58 particles with the Yukawa repulsion exp(−2r)/r in a periodic 2D cell

58 identical classical particles lie in a periodic cell of area 58, which is a square. They and their images interact by v(r) = exp(−2r)/r. Enclose e₀, the least value of the energy per particle e.

Bounds, including those on the frustration, are rounded outwards (lower ones down, upper ones up). Gaps come from the printed bounds.

The edges are 7.616, 7.616, and the wave exp(2πik·x) with indices (n₁ n₂) has k² = q/58, where q = n₁² + n₂². Take Ewald's split v = s + w with s = ∫ exp(−τr²) exp(−1/τ) dτ/√(πτ) over τ > π, and let a hat denote the Fourier transform. Then e = b + ½ Σ s(r) + ½ Σ m ŵ(k). The first sum is over a particle's partners and images, averaged over particles, and the second over k ≠ 0, with m = |Σ exp(2πik·x)|²/3364. The constant is b = [ŵ(0) − w(0)]/2 = 0.36505. Both sums are nonnegative, so e₀ ≥ 0.3650.

A Bravais lattice fits if its reciprocal basis has integer indices with determinant ±58. The best found are:
basis | q | first three r (partners) | ½ Σ s | ½ Σ m ŵ | e, at most
(5 −6) (8 2) | 61, 68 | 1.026 (2), 1.083 (2), 1.122 (2) | 0.01574 | 0.01374 | 0.39453
(3 −7) (7 3) | 58, 58 | 1 (4), 1.414 (4), 2 (4) | 0.019292 | 0.016632 | 0.40098
(6 −4) (7 5) | 52, 74 | 0.947 (2), 1.13 (2), 1.189 (2) | 0.01948 | 0.01674 | 0.40127
(7 −2) (1 8) | 53, 65 | 0.956 (2), 1.059 (2), 1.313 (2) | 0.019903 | 0.017104 | 0.40206
None of 304 numerical descents beats the first.

Following Delsarte and Yudin, move a function g(x) = Σ g_k cos(2πk·x)/58 from the first sum to the second. Both stay nonnegative if g lies below s summed over images and g_k ≥ −ŵ(k), and the bound rises by [g₀ − g(0)]/2. Linear programs find g, and Taylor bounds on boxes prove the inequality. Gaps are relative to the 0.0295 between b and the upper bound. Unused waves have g_k = 0, so their ½ Σ m ŵ is dropped, which is listed for the best trial on the same scale. The relaxed (dual) optimum can give an unused wave an impossible m ≤ −0.002, and the first with k² < 5.5 is named.
q up to | waves | lower bound | gap | dropped | violated | seconds
18 | 60 | 0.3670 | 93% | 47% | m(4 2) = −0.44 | 0.1
37 | 120 | 0.3762 | 62% | 47% | m(6 2) = −0.33 | 0.2
64 | 196 | 0.3798 | 50% | 24% | m(9 1) = −0.049 | 0.3
128 | 404 | 0.39332 | 4.1% | under 0.1% | m(9 7) = −0.19 | 0.4
194 | 608 | 0.39367 | 2.9% | under 0.1% | m(14 1) = −0.0077 | 1.3
292 | 924 | 0.39368 | 2.9% | under 0.1% | m(17 2) = −0.029 | 1.1
So 0.39368 ≤ e₀ ≤ 0.39453.

Some waves of the best certificate, with m averaged over those related by symmetry (uncertified; 0 means zero within the solvers' tolerance):
indices | number | q | k | ŵ | ŵ + g_k | m, relaxed | m, trial
(1 0) | 4 | 1 | 0.131 | 1.13 | 1.17 | 0 | 0
(1 1) | 4 | 2 | 0.186 | 0.965 | 1.01 | 0 | 0
(2 0) | 4 | 4 | 0.263 | 0.729 | 0.762 | 0 | 0
(7 0) | 4 | 49 | 0.919 | 0.0152 | 0.00463 | 0 | 0
(5 5) | 4 | 50 | 0.928 | 0.0141 | 0.00387 | 0 | 0
(7 1) | 8 | 50 | 0.928 | 0.0141 | 0.00395 | 0 | 0
(6 4) | 8 | 52 | 0.947 | 0.0123 | 0.0027 | 0 | 0
(7 2) | 8 | 53 | 0.956 | 0.0115 | 0.0023 | 0 | 0
(7 3) | 8 | 58 | 1.000 | 0.00812 | 0.00069 | 0 | 0
(6 5) | 8 | 61 | 1.026 | 0.00662 | 8.2×10⁻⁵ | 0 | 0.25
(8 0) | 4 | 64 | 1.050 | 0.00541 | 0 | 0.20 | 0
(7 4) | 8 | 65 | 1.059 | 0.00506 | 0 | 0.24 | 0
(8 1) | 8 | 65 | 1.059 | 0.00506 | 0 | 0.022 | 0
(8 2) | 8 | 68 | 1.083 | 0.00414 | 0 | 0.26 | 0.25
(6 6) | 4 | 72 | 1.114 | 0.00317 | 0 | 0.26 | 0
(8 3) | 8 | 73 | 1.122 | 0.00297 | 4.1×10⁻⁵ | 0 | 0.25
(7 5) | 8 | 74 | 1.130 | 0.00278 | 0 | 0.0063 | 0
(8 4) | 8 | 80 | 1.174 | 0.00188 | 0.00041 | 0 | 0
(9 0) | 4 | 81 | 1.182 | 0.00176 | 0.00042 | 0 | 0
(9 1) | 8 | 82 | 1.189 | 0.00165 | 0.00042 | 0 | 0
Over all waves, and from unrounded values, the trial's ½ Σ (ŵ + g_k) m is 20% of the gap, with 10% from (6 5), and its pairs' s − g is the rest.

The infinite triangular crystal has e = 0.393543. This cell provably frustrates it, by between 0.00013 and 0.00099 per particle.